Random springs in a harmonic pyrochlore lattice: the zero-point energy

Atoms of mass 1 on the infinite pyrochlore lattice (corner-sharing tetrahedra) have one displacement x each. A site has 6 neighbours. A bond costs ½K(x_i − x_j)², with K = 1, and each site has a tether x². Independently, with probability 1/2, each bond has its stiffness multiplied by 1/9.
Bound the quantum ground-state energy per atom, e, with ħ = 1.

Bounds and ranges, including those in percent, are rounded outwards (lower ends down, upper ends up). Gaps and other percentages come from the printed bounds.

Let ξ = 1 or 1/9 be the factor on a bond's stiffness, so that ξ_k = ⟨ξᵏ⟩ = 5/9, 41/81, 365/729, 3281/6561. With D the force-constant matrix in mass-weighted coordinates, e = ½ tr √D per atom. This is 1.393833 to 1.393834 if every ξ = 1, and 0.815380 to 0.815381 if every ξ = 1/9. It is jointly concave in the ξ's and, as a trace norm, jointly convex in their square roots. By Jensen's inequality, the uniform crystal with ξ = 5/9 gives e ≤ 1.1438, and that with ξ = 4/9 = ⟨√ξ⟩² gives e ≥ 1.0716. Raising one ξ lowers D^(−1/2), and with it the slope of e in any other, so e is also concave in the probability. Two pure domains thus give e ≥ 1/2 × 1.393833 + 1/2 × 0.815380 ≥ 1.1046.

At most μ₀ = 1 mode per atom can have ω > 0. The moments μ_k = tr Dᵏ per atom are sums over closed walks on the springs. Staying on one has the weight K(1/m_i + 1/m_j), and stepping to another at the same atom ±K/m (a tether is a spring with one end fixed). Using one bond j times brings a factor ξ_j:
μ₁ = 2 + 6ξ₁ = 16/3
μ₂ = 4 + 24ξ₁ + 12ξ₂ + 30ξ₁² = 98/3
μ₃ = 8 + 72ξ₁ + 72ξ₂ + 180ξ₁² + 24ξ₃ + 180ξ₁ξ₂ + 108ξ₁³ = 53740/243
μ₄ = 16 + 192ξ₁ + 288ξ₂ + 720ξ₁² + 192ξ₃ + 1440ξ₁ξ₂ + 864ξ₁³ + 48ξ₄ + 480ξ₁ξ₃ + 270ξ₂² + 1404ξ₁²ξ₂ + 180ξ₁⁴ = 389546/243

Now 2e sums ω over the modes, and μ_k sums ω²ᵏ. By Hölder's inequality, e ≤ ½√(μ₀μ₁) ≤ 1.1548 and e ≥ ½√(μ₁³/μ₂) ≥ 1.0774. Polynomials that are nonnegative for ω ≥ 0 and have no odd power beyond ω, summed over the modes, do better:
(ω − 2)²(ω − 3)²(ω² + 10ω + 31) = ω⁶ − 32ω⁴ + 583ω² − 1500ω + 1116 ≥ 0, so 3000e ≤ 1116μ₀ + 583μ₁ − 32μ₂ + μ₃, or e ≤ 1.1338.
ω(ω − 2)²(ω − 3)²(31ω³ + 310ω² + 1111ω + 1500) = 31ω⁸ − 842ω⁶ + 8623ω⁴ − 50004ω² + 54000ω ≥ 0, so 108000e ≥ 50004μ₁ − 8623μ₂ + 842μ₃ − 31μ₄, or e ≥ 1.1251.

Such polynomials with n double roots need the moments up to μ_2n, and the best roots are Gauss nodes. The moments are exact, from an expansion in the fluctuations of ξ with the listed number of terms.
n | μ_2n/μ_(2n−1) | terms | e ≥ | e ≤ | gap/upper bound | seconds from n − 1 to n
2 | 7.25 | 214 | 1.1270 | 1.1332 | 0.55% | 0.004
3 | 7.85 | 2292 | 1.13173 | 1.13236 | 0.056% | 0.01
4 | 8.21 | 23403 | 1.132233 | 1.132305 | 0.0064% | 0.1
5 | 8.45 | 234023 | 1.132291 | 1.132300 | 0.00079% | 1
In all, 1.132291 ≤ e ≤ 1.132300.

The random mixture lies 2.506% to 2.508% above two pure domains. At other probabilities, with n = 5:
probability | μ₁ | μ₂ | e ≥ | e ≤ | excess over domains
0.1 | 112/15 | 8314/135 | 1.345018 | 1.345025 | 0.675% to 0.677%
0.25 | 20/3 | 1346/27 | 1.268743 | 1.268752 | 1.562% to 1.564%
0.75 | 4 | 166/9 | 0.982032 | 0.982039 | 2.295% to 2.297%
0.9 | 3.2 | 34/3 | 0.884166 | 0.884169 | 1.252% to 1.254%